Two-electron density-matrix bounds for HPSi⁻ with Si–P–H at 150°, (7e, 7o)

The model geometry is Cs, with these bond lengths in Å: Si–P 2.14; P–H 1.45. Angle: H–P–Si 100°. From there the angle Si–P–H is set to 150°. H is the Coulomb Hamiltonian of 7 electrons in the 7 natural orbitals of a ²A′ CASSCF/cc-pVDZ solution, with 12 inner orbitals (9 a′, 3 a″) kept full. This finite model is defined by its integrals in double precision, and its lower bounds say nothing about the continuum.

Orbitals (Cs labels; main atomic weights):
1 (a′): σ(Si–P); P 3p 50%, Si 3s 35%
2 (a′): σ(P–H); P 3p 50%, H 1s 39%
3 (a′): on Si; Si 3s 47%, Si 3p 37%
4 (a′): on Si; Si 3p 81%, P 3p 8%
5 (a′): σ*(Si–P, P–H); H 1s 29%, Si 3p 26%, P 3p 22%
6 (a″): π*(Si–P); Si 3p 62%, P 3p 18%, non-valence 20%
7 (a′): σ*(Si–P, P–H); P 3p 39%, Si 3p 26%, non-valence 11%

The determinant Φ with occupations |2221000⟩ and unpaired spins up lies at −630.1699 hartree. E is H's lowest doublet eigenvalue, in millihartree (mEh) from there, and −E will be called the correlation energy. How closely does each positivity condition bound E, and what does it forbid?

Energy bounds are rounded outwards (lower ones down, upper ones up). The gaps and percentages that follow come from the printed numbers, and are rounded down where marked ≥.

⟨H⟩ is linear in the one- and two-electron density matrices (the moments), so its minimum under conditions that every state obeys is a lower bound, here certified in interval arithmetic. The minimizing moments are called the optimum. With annihilators a, occupations n = a†a and their total N, ⟨B†B⟩ ≥ 0 for any linear combination B of monomials aa (D), a†a† (Q) or a†a (G). For aaa (T1) or a†aa (T2), the three-electron terms cancel in ⟨B†B + BB†⟩ ≥ 0. With S_z = S = 1/2, the sum rules are ⟨X(N↑ − 4)⟩ = ⟨X(N↓ − 3)⟩ = ⟨XS₊⟩ = 0 for X = 1 or a†a. They fix 6 ↑↑, 12 ↑↓ and 3 ↓↓ electron pairs, and 3, 12 and 6 hole pairs. The 1,107 distinct moments fill blocks of these sizes.
operators | A′ | A″
D, Q, ΔS_z = 0 | 37 | 12
D, Q, ΔS_z = ±1 | 15 | 6
G, ΔS_z = 0 | 74 | 24
G, ΔS_z = ±1 | 37 | 12
T1, ΔS_z = ±1/2 | 96 | 51
T1, ΔS_z = ±3/2 | 20 | 15
T2, ΔS_z = ±1/2 | 330 | 160
T2, ΔS_z = ±3/2 | 96 | 51

H couples Φ by V = 73 mEh to a function with occupations |2201020⟩ that lies Δ = 590 above it, so those two alone reach about Δ/2 − √(V² + Δ²/4) = −8.9. Full CI (420 ²A′ functions) gives a state Ψ with the leading weights |2221000⟩ 0.951, |2201020⟩ 0.013, |2021200⟩ 0.0068, |2201200⟩ 0.0028, |1211020⟩ 0.0025, |2021101⟩ 0.0021 and occupations 1.983, 1.971, 1.952, 1.002, 0.042, 0.033, 0.017. Ψ proves E ≤ −42.7835 and is numerically exact, so a lower bound's gap to that is its own slack. Among cheaper upper bounds, CISD (99 functions) gives −41.49, CISDT (244 functions) gives −41.91 and CISDTQ (369 functions) gives −42.7757, with excitations counted by orbital occupations.

In the ladder, Pauli caps each spin orbital at one electron. An eigenvalue is the least value of a condition's mean square over B with coefficients of norm 1, and the last column has those below −10⁻⁵ of the next two conditions, at each optimum.
conditions | E ≥ | gap | gap over −E | seconds | eigenvalues
D | −2408 | 2365.2165 | 5528% | 0.6 | Q −2.5, G −8.9
D+Pauli | −1573 | 1530.2165 | 3577% | 0.6 | Q −1.0, G −4.3
DQ | −194.7 | 151.9165 | 355% | 0.4 | G −1.1, T1 −0.36
DG | −53.59 | 10.8065 | 25% | 0.7 | Q −0.020, T1 −0.024
DQG | −48.95 | 6.1665 | 14% | 0.8 | T1 −0.010, T2 −0.016
DQG+T1 | −44.402 | 1.6185 | 3.8% | 1.4 | T2 −0.0027
DQG+T2 | −42.8506 | 0.0671 | 0.16% | 9.1 | T1 −0.00003
DQG+T1+T2 | −42.8487 | 0.0652 | 0.15% | 10 | –

D alone lets orbital 2 [σ(P–H)] hold 3.03 electrons, and Pauli closes 35% of the D gap.

The D+Pauli optimum violates Q, for example on orbital 2 [σ(P–H)]. For B = a†₂↑a†₂↓, B†B = (1−n₂↑)(1−n₂↓) = 1 − n₂↑ − n₂↓ + n₂↑n₂↓ has the mean 0.010 in Ψ, but −0.819 in that optimum. In all, Q closes 90% of the D+Pauli gap. Imposing this inequality alone gives E ≥ −1457, or 8.4% of the gain from Q.

The DQ optimum violates G, for example on orbitals 2 [σ(P–H)] and 6 [π*(Si–P)]. For B = a†₂↑a₆↓, B†B = (1−n₂↑)n₆↓ = n₆↓ − n₂↑n₆↓ has the rounded mean 0.000 in Ψ, but −0.061 in that optimum. In all, G closes 96% of the DQ gap. Imposing this inequality alone gains next to nothing. All of G on these 2 orbitals gains next to nothing.

The DG optimum violates Q, for example on orbitals 1 [σ(Si–P)], 2 [σ(P–H)] and 4 [on Si]. Take B₁ = a†₁↑a†₄↑ and B₂ = a†₂↑a†₄↑.
rounded mean of | Ψ | DG
B₁†B₁ = (1−n₁↑)(1−n₄↑) = 1 − n₁↑ − n₄↑ + n₁↑n₄↑ | 0.0002 | 0.0012
B₂†B₂ = (1−n₂↑)(1−n₄↑) = 1 − n₂↑ − n₄↑ + n₂↑n₄↑ | 0.0000 | 0.0007
B₁†B₂ = −(1 − n₄↑)a†₂↑a₁↑ | 0.0000 | 0.0031
In the last column the cross term's size exceeds the Cauchy–Schwarz limit √(0.0012×0.0007) = 0.0009. For B = B₁ − B₂, ⟨B†B⟩ = 0.0012 + 0.0007 − 2×0.0031 = −0.0043, against 0.0002 in Ψ. In all, Q closes 43% of the DG gap. Imposing this 2×2 block alone gives E ≥ −53.57, or 0.4% of the gain from Q. All of Q on these 3 orbitals gives E ≥ −53.56, or 0.6% of that gain.

The DQG optimum violates T1, for example on orbitals 3, 4 [on Si], 5 [σ*(Si–P, P–H)], 6 [π*(Si–P)] and 7 [σ*(Si–P, P–H)]. Take B₁ = a₇↑a₆↑a₅↓ and B₂ = a₆↑a₄↑a₃↓ (braces are anticommutators).
rounded mean of | Ψ | DQG
{B₁†, B₁} = n₅↓n₆↑n₇↑ + (1−n₅↓)(1−n₆↑)(1−n₇↑) = 1 − n₅↓ − n₆↑ − n₇↑ + n₅↓n₆↑ + n₅↓n₇↑ + n₆↑n₇↑ | 0.9593 | 0.9685
{B₂†, B₂} = n₃↓n₄↑n₆↑ + (1−n₃↓)(1−n₄↑)(1−n₆↑) | 0.0027 | −0.0002
{B₁†, B₂} = −[n₆↑ + (1−n₆↑)]a†₅↓a†₇↑a₄↑a₃↓ = −a†₅↓a†₇↑a₄↑a₃↓ | 0.0210 | 0.0448
The last column's −0.0002 for B₂ is already impossible, and the cross term makes it worse. For B = B₁ − 14B₂, ⟨B†B + BB†⟩ = 0.9685 − 196×0.0002 − 28×0.0448 = −0.3251, against 0.9005 in Ψ. In all, T1 closes 74% of the DQG gap. Imposing this 2×2 block alone gives E ≥ −48.92, or 0.7% of the gain from T1. All of T1 on these 5 orbitals gives E ≥ −48.73, or 4.8% of that gain.

The DQG optimum violates T2, for example on orbitals 3, 4 [on Si], 5 [σ*(Si–P, P–H)], 6 [π*(Si–P)] and 7 [σ*(Si–P, P–H)]. Take B₁ = a†₃↓a₇↑a₆↓, B₂ = a†₅↓a₆↓a₄↑ and B₃ = a†₆↑a₇↑a₃↑, with {B₂†, B₃} = 0.
rounded mean of | Ψ | DQG
{B₁†, B₁} = (1−n₃↓)n₆↓n₇↑ + n₃↓(1−n₆↓)(1−n₇↑) = n₃↓ − n₃↓n₆↓ − n₃↓n₇↑ + n₆↓n₇↑ | 0.9680 | 0.9695
{B₂†, B₂} = n₄↑(1−n₅↓)n₆↓ + (1−n₄↑)n₅↓(1−n₆↓) | 0.0175 | 0.0142
{B₃†, B₃} = n₃↑(1−n₆↑)n₇↑ + (1−n₃↑)n₆↑(1−n₇↑) | 0.0206 | 0.0135
{B₁†, B₂} = [n₆↓ + (1−n₆↓)]a†₅↓a†₇↑a₄↑a₃↓ = a†₅↓a†₇↑a₄↑a₃↓ | −0.0210 | −0.0448
{B₁†, B₃} = [n₇↑ + (1−n₇↑)]a†₆↑a†₆↓a₃↓a₃↑ = a†₆↑a†₆↓a₃↓a₃↑ | −0.1135 | −0.1176
For B = B₁ + 2B₂ + 6B₃, the last column gives ⟨B†B + BB†⟩ = 0.9695 + 4×0.0142 + 36×0.0135 − 4×0.0448 − 12×0.1176 = −0.0781, against 0.3336 in Ψ. In all, T2 closes 99% of the DQG gap. Imposing this 3×3 block alone gives E ≥ −48.93, or 0.3% of the gain from T2. All of T2 on these 5 orbitals gives E ≥ −48.44, or 8.4% of that gain.

The DQG+T1 optimum violates T2, for example on orbitals 6 [π*(Si–P)] and 7 [σ*(Si–P, P–H)]. For B = a†₆↓a₇↓a₆↑, {B†, B} = n₆↑(1−n₆↓)n₇↓ + (1−n₆↑)n₆↓(1−n₇↓) = n₆↓ − n₆↑n₆↓ + n₆↑n₇↓ − n₆↓n₇↓ has the rounded mean 0.00000 in Ψ, but −0.00010 in that optimum. In all, T2 closes 96% of the DQG+T1 gap. Imposing this inequality alone gains next to nothing. All of T2 on these 2 orbitals gains next to nothing.

The optima's moments, here and above, are uncertified. In this selection, n with no arrow counts both spins, and S is an orbital's spin.
rounded mean of | Ψ | DQG+T1+T2 | DQG+T1 | DQG | DQ
n₁ | 1.983 | 1.983 | 1.981 | 1.976 | 1.698
n₂ | 1.971 | 1.971 | 1.969 | 1.966 | 1.408
n₃ | 1.952 | 1.952 | 1.949 | 1.947 | 1.453
n₄ | 1.002 | 1.002 | 1.001 | 1.001 | 0.956
n₅ | 0.042 | 0.042 | 0.046 | 0.046 | 0.572
n₆ | 0.033 | 0.033 | 0.036 | 0.042 | 0.589
n₇ | 0.017 | 0.017 | 0.017 | 0.022 | 0.324
a†₆↑a†₆↓a₃↓a₃↑ | −0.113 | −0.114 | −0.116 | −0.118 | −0.113
a†₅↑a†₅↓a₂↓a₂↑ | −0.083 | −0.083 | −0.084 | −0.088 | −0.074
a†₅↑a†₅↓a₃↓a₃↑ | −0.052 | −0.052 | −0.051 | −0.059 | −0.140
S₅·S₇ | −0.005 | −0.005 | −0.005 | −0.005 | 0.058

So −42.8487 ≤ E ≤ −42.7835. CISD provably holds at least 41.49/48.95 ≥ 84.7% of the correlation energy by DQG, and 41.49/42.8487 ≥ 96.8% by DQG+T1+T2.